A one-dimensional atom A₃BC with contact forces

The real line holds three bosons A of mass 5 and charge −1, one particle B of mass 2 and charge 1 and a fixed centre C of charge 1. H = Σpᵢ²/2mᵢ + Σgᵢⱼδ(xᵢ − xⱼ) over ten pairs (ħ = 1), with the charges' products g(AA) = 1, g(AB) = −1, g(AC) = −1 and g(BC) = 1. Is A₃BC stable, and where is the bottom E of its spectrum?

Decimal bounds, including those on the margin of stability, are rounded outwards (lower ones down, upper ones up). Percentages come from the printed bounds.

A pair of reduced mass μ has the cusp exp(−κ|x|), with κ = −μg: κ(AA) = −1 × 5/2 = −5/2, κ(AB) = 1 × 10/7 = 10/7, κ(AC) = 1 × 5 = 5 and κ(BC) = −1 × 2 = −2. So AB is bound at −½ × 10/7 × 1 = −5/7 and AC is bound at −½ × 5 × 1 = −5/2.

Share each particle's kinetic energy equally among its attractive pairs (two for A, three for B), which then have reduced masses μ(AB) = 15/4 and μ(AC) = 10. Dropping the AA and BC repulsion leaves E ≥ −Σμg²/2 = −165/8 = −20.6250.

Barta: E is at least the least Hψ/ψ of any positive ψ. The product ψ of the ten cusps cancels every δ, and decays in each gap at the rate a = Σκ of the pairs spanning it. With vᵢ = −∂ᵢ ln ψ/mᵢ, the ten orderings up to reflection have
ordering | a | v | Hψ/ψ = −Σ½mv² | probability
AAABC | 10/7, 55/7, 135/7, 13 | −2/7, −9/7, −16/7, 22/7, 0 | −2673/98 | 0.0010
AAACB | 10/7, 55/7, 135/7, 16/7 | −2/7, −9/7, −16/7, 0, 8/7 | −1833/98 | 0.0055
AABAC | 10/7, 55/7, 31/7, 13 | −2/7, −9/7, 12/7, −12/7, 0 | −1433/98 | 0.0042
AABCA | 10/7, 55/7, 31/7, 10/7 | −2/7, −9/7, 12/7, 0, 2/7 | −733/98 | 0.0382
AACAB | 10/7, 55/7, 6/7, 16/7 | −2/7, −9/7, 0, −2/7, 8/7 | −573/98 | 0.1232
AACBA | 10/7, 55/7, 6/7, 10/7 | −2/7, −9/7, 0, −2/7, 2/7 | −453/98 | 0.1971
ABAAC | 10/7, 6/7, 31/7, 13 | −2/7, 2/7, −5/7, −12/7, 0 | −873/98 | 0.0384
ABACA | 10/7, 6/7, 31/7, 10/7 | −2/7, 2/7, −5/7, 0, 2/7 | −173/98 | 0.3498
ACAAB | 10/7, 31/7, 6/7, 16/7 | −2/7, 0, 5/7, −2/7, 8/7 | −293/98 | 0.2186
BAAAC | 16/7, 6/7, 31/7, 13 | −8/7, 2/7, −5/7, −12/7, 0 | −993/98 | 0.0240
The least value, in AAABC, proves E ≥ −2673/98 ≥ −27.2756. The probabilities go as 1/Πa, and averaging with their unrounded values gives E ≤ −3.9640.

The v need not be a gradient. Squaring ∂ᵢ + mᵢvᵢ proves E ≥ −max Σ½mv² whenever the separation speeds of two neighbours, before and after their exchange, add up to at least −2g: −2 for AA, 2 for AB, 2 for AC and −2 for BC. The centre C keeps v = 0. The optimum rounds to this, with v reversed and negated in mirror images.
ordering | v | Σ½mv²
AAABC | −0.01, −0.01, −0.84, 2.04, 0 | 5.9261
AAACB | 0, −0.46, −1.46, 0, 0.04 | 5.8596
AABAC | −0.13, −1.13, −0.14, −1.02, 0 | 5.8551
AABCA | 0, −0.83, 1.34, 0, 0.98 | 5.91885
AACAB | −0.18, −1.18, 0, 0.54, 1.28 | 5.9294
AACBA | −0.31, −1.31, 0, −0.66, 0.6 | 5.8661
ABAAC | −1.05, −0.95, 0.06, −0.94, 0 | 5.87675
ABACA | −0.82, −0.52, −0.69, 0, 1.06 | 5.95065
ACAAB | −0.85, 0, 0.82, −0.18, 1.52 | 5.87865
BAAAC | −1.36, 0.54, −0.15, −1.15, 0 | 5.9411
In ACAAB, for instance, AC has 0.85 + 1.15 = 2 with CAAAB, CA has 0.82 + 1.18 = 2 with AACAB, AA has 2 × (−1) = −2 and AB has 1.7 + 0.3 = 2 with ACABA. Hence E ≥ −5.95065.

For an upper bound, let the rate in a gap depend freely on the two groups that it separates: a = 2.7 for A–A₂BC, 2.5 for B–A₃C, 12 for C–A₃B, 8.4 for A₂–ABC, 2.7 for AB–A₂C, 6.1 for AC–A₂B and 16.4 for BC–A₃.
ordering | probability | v | Σ½mv² | contacts Σga
AAABC | 0.0058 | −0.54, −1.14, −1.6, 2.2, 0 | 15.22 | 2.7 + 8.4 − 16.4 + 12 = 6.7
AAACB | 0.0280 | −0.54, −1.14, −1.6, 0, 1.25 | 11.94 | 2.7 + 8.4 − 16.4 + 2.5 = −2.8
AABAC | 0.0157 | −0.54, −1.14, 1.15, −1.18, 0 | 8.782 | 2.7 − 8.4 − 6.1 − 12 = −23.8
AABCA | 0.0698 | −0.54, −1.14, 1.15, 0, 0.54 | 6.030 | 2.7 − 8.4 + 6.1 − 2.7 = −2.3
AACAB | 0.1702 | −0.54, −1.14, 0, 0.04, 1.25 | 5.545 | 2.7 − 8.4 − 2.7 − 2.5 = −10.9
AACBA | 0.1576 | −0.54, −1.14, 0, 0, 0.54 | 4.707 | 2.7 − 8.4 + 2.7 − 2.7 = −5.7
ABAAC | 0.0488 | −0.54, 0, −0.68, −1.18, 0 | 5.366 | −2.7 − 2.7 + 6.1 − 12 = −11.3
ABACA | 0.2170 | −0.54, 0, −0.68, 0, 0.54 | 2.614 | −2.7 − 2.7 − 6.1 − 2.7 = −14.2
ACAAB | 0.2344 | −0.54, 0, 0.68, 0.04, 1.25 | 3.452 | −2.7 − 6.1 + 2.7 − 2.5 = −8.6
BAAAC | 0.0527 | −1.25, −0.04, −0.68, −1.18, 0 | 6.204 | −2.5 + 2.7 + 6.1 − 12 = −5.7
The unrounded entries give E ≤ −4.6434, and sums of 3, 8 and 24 such functions, with identical particles told apart and then symmetrized, give −4.7598, −4.8243 and −4.8951 (4.6 s).

Against E ≤ −4.8951, relative gaps are 321% for shared kinetic energy, 457% for Barta and 21% for the unrounded v, whose bound is −5.9046 (30 ms). Dropping the AA repulsion lowers that to −10.227. Dropping the BC repulsion lowers that to −7.164. Uncertified, the optimum's multipliers (and the trial state) give probability 0.145 (0.202) to ACAAB, 0.109 (0.194) to ABACA and 0.134 (0.186) to AACAB, the trial state's three likeliest orderings, while ⟨δ⟩ is 0.41 (0.87) for AA, 1.55 (1.35) for AB, 2.93 (3.11) for AC and 0.40 (0.97) for BC.

The same bound on the fragments gives thresholds of at least −4.6821 for A + A₂BC, at least −4.1866 for AB + A₂C, at least −4.0048 for AC + A₂B, at least −3.9590 for B + A₃C, at least −2.9193 for A₂ + ABC, at least −2.1329 for C + A₃B and 0 for BC + A₃. So A₃BC is stable, by at least 0.2130, or about 4.4% of |E|.